Sum-rule bounds on the π polarizability of triplet oxyallyl

Oxyallyl, C₃H₄O, is the planar all-trans zigzag CH₂–C(O)–CH₂, numbered 1 to 3 in that order, with O4 on C2. Its chain bonds lie in the yz plane at ±30° to +y, with the even atoms towards +z, and all its angles are 120°. Its bonds, and their symmetric copies, are C1–C2 = 1.44, C2–O4 = 1.26 and C–H = 1.09 Å. Ĥ is the Coulomb Hamiltonian of 4 π electrons (26 more are frozen) in 4 orbitals: π₁² π₂¹ π₃¹ of Hartree–Fock (ROHF) in cc-pVDZ, and the virtual π combination closest to the STO-3G space. Its rounded integrals define a finite-basis problem, not the continuum one. Energies are in Eh, with totals counted from E(ROHF) = −190.715 Eh. The spin-averaged Fock levels are π₁ −0.524 (52% on O4), π₂ −0.183 (35% each on C1 and C3), π₃ −0.123 (50% each on C1 and C3) and π₄ 0.340 (57% on C2). Percentages are uncertified weights of orbitals on atoms and, below, of vectors in excitations i → a of the ROHF determinant (only the largest are listed).

ψ is the lowest of 9 ³B₂ states (in C₂v). An excited state n, at ω above it, has strength s = |⟨n|Z|ψ⟩|², where Z sums the electrons' coordinates. Bound α_zz = 2Σs/ω, and likewise α_yy, in atomic units, from the sums m_k = Σsωᵏ, which are expectation values in ψ, and a sharp floor under ω. Bounds are rounded outwards. Widths are taken from the printed bounds; other table entries, intermediate steps and diagnostics use unrounded values.

Z takes ψ into 8 excited ³B₂ states, as 53% π₁ → π₂, 27% π₂ → π₄ and 15% π₁ → π₄. The lowest (66% π₁ → π₂) has ω ≥ Δ = 0.184. Both ψ and Δ come from an untimed diagonalization, and are then verified. The sums are m₀ = 2.10564, m₁ = 0.806845, m₂ = 0.343846 and m₃ = 0.162455. Putting every ω at Δ gives Unsöld's α_zz ≤ 2m₀/Δ = 4.2113/0.184 ≈ 22.9. The mean is a₁ = m₁/m₀ = 0.38318, so by convexity α_zz ≥ 4.2113/0.38318 ≈ 10.9. With the variance b₁² = m₂/m₀ − a₁² ≈ 0.01647, the worst case is a 2×2 matrix with elements a₁, b₁ and a* that has one level at Δ. That needs a* = 0.184 + 0.01647/(0.38318 − 0.184) ≈ 0.2667, so α_zz ≤ 4.2113/(0.38318 − 0.01647/0.2667) ≈ 13.2. From m₃ the true element is a₂ ≈ 0.5021, and 4.2113/(0.38318 − 0.01647/0.5021) ≈ 12.01 is a lower bound again. In general the sums through m_2k fix k Lanczos steps, and α_zz = 2m₀/(a₁ − b₁²/(a₂ − b₂²/…)). As the derivatives of 1/ω alternate in sign, this is too low when cut off after a_k (Gauss), and too high when closed by the a* that puts a pole at Δ (Radau):
k | a_k | b_k | a* | α_zz ≥ | ≤ | width/middle
1 | 0.3832 | 0.1283 | 0.2667 | 10.9 | 13.2 | 19%
2 | 0.5021 | 0.3316 | 0.6512 | 12.01 | 12.62 | 5.0%
3 | 0.7449 | 0.2638 | 0.9265 | 12.506 | 12.592 | 0.69%
4 | 1.003 | 0.1825 | 0.6191 | 12.5844 | 12.5896 | 0.041%
5 | 0.8465 | 0.1138 | 0.2409 | 12.5881 | 12.5884 | 0.0024%

The 5 steps take 0.5 ms. At k = 2, Gauss puts the rounded strengths 1.495 at 0.301 and 0.610 at 0.584, and Radau 0.455 at 0.184, 1.603 at 0.424 and 0.047 at 0.929. The uncertified spectrum's main lines are 0.444 at 0.185 (66% π₁ → π₂), 1.57 at 0.417 (63% π₂ → π₄) and 0.0352 at 0.723 (90% π₁ → π₄). Radau's pole at Δ gives 39% of its bound, and the real level 38% of α_zz. The upper side has 5.0% of the unrounded slack. The oscillator strengths sum to 2m₁ = 1.61, against 4 active electrons.

Y takes ψ into 6 excited ³A₁ states, as 59% π₃ → π₄ and 37% π₁ → π₃. The lowest (45% π₁ → π₃) has ω ≥ Δ = 0.229. Here m₀ = 1.484, so α_yy ≤ 2.968/0.229 ≈ 13.0, and then:
k | a_k | b_k | a* | α_yy ≥ | ≤ | width/middle
1 | 0.4191 | 0.03605 | 0.2358 | 7.083 | 7.178 | 1.3%
2 | 0.7432 | 0.3090 | 0.4172 | 7.112 | 7.127 | 0.21%
3 | 0.4503 | 0.1314 | 0.7508 | 7.12468 | 7.12561 | 0.013%

By each table's last row, the difference α_zz − α_yy lies in [5.46249, 5.46372], and its sign is settled at k = 1. At a frequency ν < 0.184, 2/ω becomes 1/(ω − ν) + 1/(ω + ν). At k = 5, the ν² coefficient of α_zz lies in [184.76, 184.88], and α_zz(ν) in:
ν | k = 1 | k = 2 | k = 5
0.055 | [11.2, 13.9] | [12.38, 13.24] | [13.1908, 13.1916]
0.11 | [11.9, 17.3] | [13.6, 16.0] | [15.7989, 15.8055]
0.17 | [13.6, 53.3] | [16.8, 43.0] | [40.58, 41.54]

Changing C2–O4 from 1.26 Å, with new orbitals:
C2–O4 | Δ | m₀ | a₁ | b₁ | α_zz at k = 1 | at k = 5
1.10 Å | 0.257 | 1.794 | 0.4984 | 0.139 | [7.19, 8.14] | [7.81579, 7.81588]
1.40 Å | 0.176 | 1.684 | 0.3879 | 0.118 | [8.68, 10.21] | [9.78590, 9.78629]
1.50 Å | 0.186 | 1.371 | 0.4102 | 0.111 | [6.68, 7.64] | [7.33032, 7.33058]

So α_zz is higher at 1.26 Å than at any other value shown.